Which solvable potential comes closest to a Coulomb-plus-logarithmic potential for bottomonium?

In the continuum in three dimensions, H = −0.2∇² + V(r), in GeV and GeV⁻¹, for two quarks of mass 5, with V(r) = −0.1/r + 0.6 ln r. With n radial nodes, bound the levels (n = 0, ℓ = 1), (n = 1, ℓ = 0), (n = 0, ℓ = 2) and (n = 1, ℓ = 1) by pointwise comparison with solvable potentials. Errors, in brackets, are relative to the kinetic energy.

Bounds are rounded outwards (lower ones down, upper ones up). Errors and the gap come from the printed numbers.

Let U be V plus the centrifugal term. If U − W ≥ c everywhere, min–max puts each level above c plus W's level, and U − W ≤ c puts it below. Each c is proved in interval arithmetic, for rounded parameters. Only some of the forms tried are listed. On each side the last is the best, leaving aside any that barely improves on a simpler one. Errors are measured from the middle of the node count's interval.

For n = 0, ℓ = 1, U = −0.1/r + 0.6 ln r + 0.4/r², and a validated node count gives 0.59308 < E < 0.59309, with a kinetic energy near 0.332.
- The Coulomb form, W = 0.2[s(s − 1)/r² − b/r], has the level 0.2[−b²/(2n + 2s)²]. With s = 2 and b = 5.18: W = 0.4/r² − 1.036/r and U − W ≥ 0.8668, tightest at r ≈ 1.6. Adding 0.2[−(5.18/4)²] ≈ −0.3354 gives E ≥ 0.531 (19%).
- The Pöschl–Teller form, W = 0.2[α²s(s − 1)/sinh²(αr) − α²b(b + 1) sech²(αr)], has the level 0.2[−α²(b − s − 2n)²] if b > s + 2n. With α = 0.48, s = 1.65 and b = 3.97: W = 0.0494208/sinh²(0.48r) − 0.909199872 sech²(0.48r) and U − W ≥ 0.8288, tightest at r ≈ 0.94 and 2.4. Adding 0.2[−(0.48·2.32)²] ≈ −0.2480 gives E ≥ 0.580 (3.9%).
- From below, the search found no gain from moving s away from 2 in the Coulomb form.
- The oscillator form, W = 0.2[s(s − 1)/r² + b²r²], has the level 0.2[b(4n + 2s + 1)]. With s = 2 and b = 0.65: W = 0.4/r² + 0.0845r² and U − W ≤ 0.0282, tightest at r ≈ 2.0. Adding 0.2[0.65·5] ≈ 0.6500 gives E ≤ 0.679 (26%).
- The trigonometric Rosen–Morse form, W = 0.2[s(s − 1)α²/sin²(αr) − bα cot(αr)], has the level 0.2[−b²/(2n + 2s)² + α²(n + s)²] inside a wall at π/α. With α = 0.43, s = 2.4 and b = 5.87: W = 0.1242528/sin²(0.43r) − 0.50482 cot(0.43r) and U − W ≤ 0.68624, tightest at r ≈ 0.94 and 2.5. Adding 0.2[1.032² − (5.87/4.8)²] ≈ −0.08610 gives E ≤ 0.6002 (2.1%).
- From above, the search found no gain from moving s away from 2 in the oscillator form.
The gap is 6.1%. This is how far the two best curves lie from U:
r | 0.66 | 1.1 | 1.8 | 2.6 | 3.5
probability inside r | 2% | 14% | 51% | 85% | 98%
Pöschl–Teller, below | 0.0361 | 0.0027 | 0.0057 | 0.0017 | 0.0376
trigonometric Rosen–Morse, above | 0.0228 | 0.0016 | 0.0035 | 0.0003 | 0.0220

For n = 1, ℓ = 0, U = −0.1/r + 0.6 ln r, and a validated node count gives 0.7161 < E < 0.7162, with a kinetic energy near 0.332.
- Coulomb, with s = 1 and b = 5.16: W = −1.032/r and U − W ≥ 0.8642, tightest at r ≈ 1.6. Adding 0.2[−(5.16/4)²] ≈ −0.3328 gives E ≥ 0.531 (56%).
- Pöschl–Teller, with α = 0.62, s = 0.76 and b = 3.88: W = −0.014022912/sinh²(0.62r) − 1.455676672 sech²(0.62r) and U − W ≥ 0.7511, tightest at r ≈ 0.29 and 2.6. Adding 0.2[−(0.62·1.12)²] ≈ −0.0964 gives E ≥ 0.654 (19%).
- Oscillator, with s = 1 and b = 0.449: W = 0.0403202r² and U − W ≤ 0.266, tightest at r ≈ 2.8. Adding 0.2[0.449·7] ≈ 0.6286 gives E ≤ 0.895 (54%).
- Trigonometric Rosen–Morse, with α = 0.5, s = 1.38 and b = 4.24: W = 0.02622/sin²(0.5r) − 0.424 cot(0.5r) and U − W ≤ 0.6296, tightest at r ≈ 0.41 and 3.0. Adding 0.2[1.19² − (4.24/4.76)²] ≈ 0.1245 gives E ≤ 0.755 (12%).

For n = 0, ℓ = 2, U = −0.1/r + 0.6 ln r + 1.2/r², and a validated node count gives 0.83725 < E < 0.83726, with a kinetic energy near 0.321.
- Coulomb, with s = 3 and b = 7.62: W = 1.2/r² − 1.524/r and U − W ≥ 1.1185, tightest at r ≈ 2.4. Adding 0.2[−(7.62/6)²] ≈ −0.3226 gives E ≥ 0.795 (13%).
- Pöschl–Teller, with α = 0.32, s = 2.52 and b = 5.96: W = 0.078446592/sinh²(0.32r) − 0.849543168 sech²(0.32r) and U − W ≥ 1.0743, tightest at r ≈ 1.6 and 3.3. Adding 0.2[−(0.32·3.44)²] ≈ −0.24235 gives E ≥ 0.8319 (1.7%).
- Oscillator, with s = 3 and b = 0.459: W = 1.2/r² + 0.0421362r² and U − W ≤ 0.252, tightest at r ≈ 2.7. Adding 0.2[0.459·7] ≈ 0.6426 gives E ≤ 0.895 (18%).
- Trigonometric Rosen–Morse, with α = 0.29, s = 3.59 and b = 8.73: W = 0.156394042/sin²(0.29r) − 0.50634 cot(0.29r) and U − W ≤ 0.91918, tightest at r ≈ 1.6 and 3.3. Adding 0.2[1.0411² − (8.73/7.18)²] ≈ −0.07889 gives E ≤ 0.8403 (0.95%).

For n = 1, ℓ = 1, U = −0.1/r + 0.6 ln r + 0.4/r², and a validated node count gives 0.9201 < E < 0.9202, with a kinetic energy near 0.321.
- Coulomb, with s = 2 and b = 7.61: W = 0.4/r² − 1.522/r and U − W ≥ 1.1177, tightest at r ≈ 2.4. Adding 0.2[−(7.61/6)²] ≈ −0.32173 gives E ≥ 0.795 (39%).
- Pöschl–Teller, with α = 0.35, s = 1.58 and b = 6.06: W = 0.0224518/sinh²(0.35r) − 1.0481982 sech²(0.35r) and U − W ≥ 1.0512, tightest at r ≈ 0.91 and 3.8. Adding 0.2[−(0.35·2.48)²] ≈ −0.1507 gives E ≥ 0.900 (6.3%).
- Oscillator, with s = 2 and b = 0.351: W = 0.4/r² + 0.0246402r² and U − W ≤ 0.4215, tightest at r ≈ 3.6. Adding 0.2[0.351·9] ≈ 0.6318 gives E ≤ 1.054 (42%).
- Trigonometric Rosen–Morse, with α = 0.31, s = 2.59 and b = 7.51: W = 0.079149882/sin²(0.31r) − 0.46562 cot(0.31r) and U − W ≤ 0.9033, tightest at r ≈ 0.99 and 4.1. Adding 0.2[1.1129² − (7.51/7.18)²] ≈ 0.0289 gives E ≤ 0.933 (4.0%).

By these comparisons, the step from (n = 0, ℓ = 1) up to (n = 1, ℓ = 0) is between 0.05 and 0.18, which proves their order.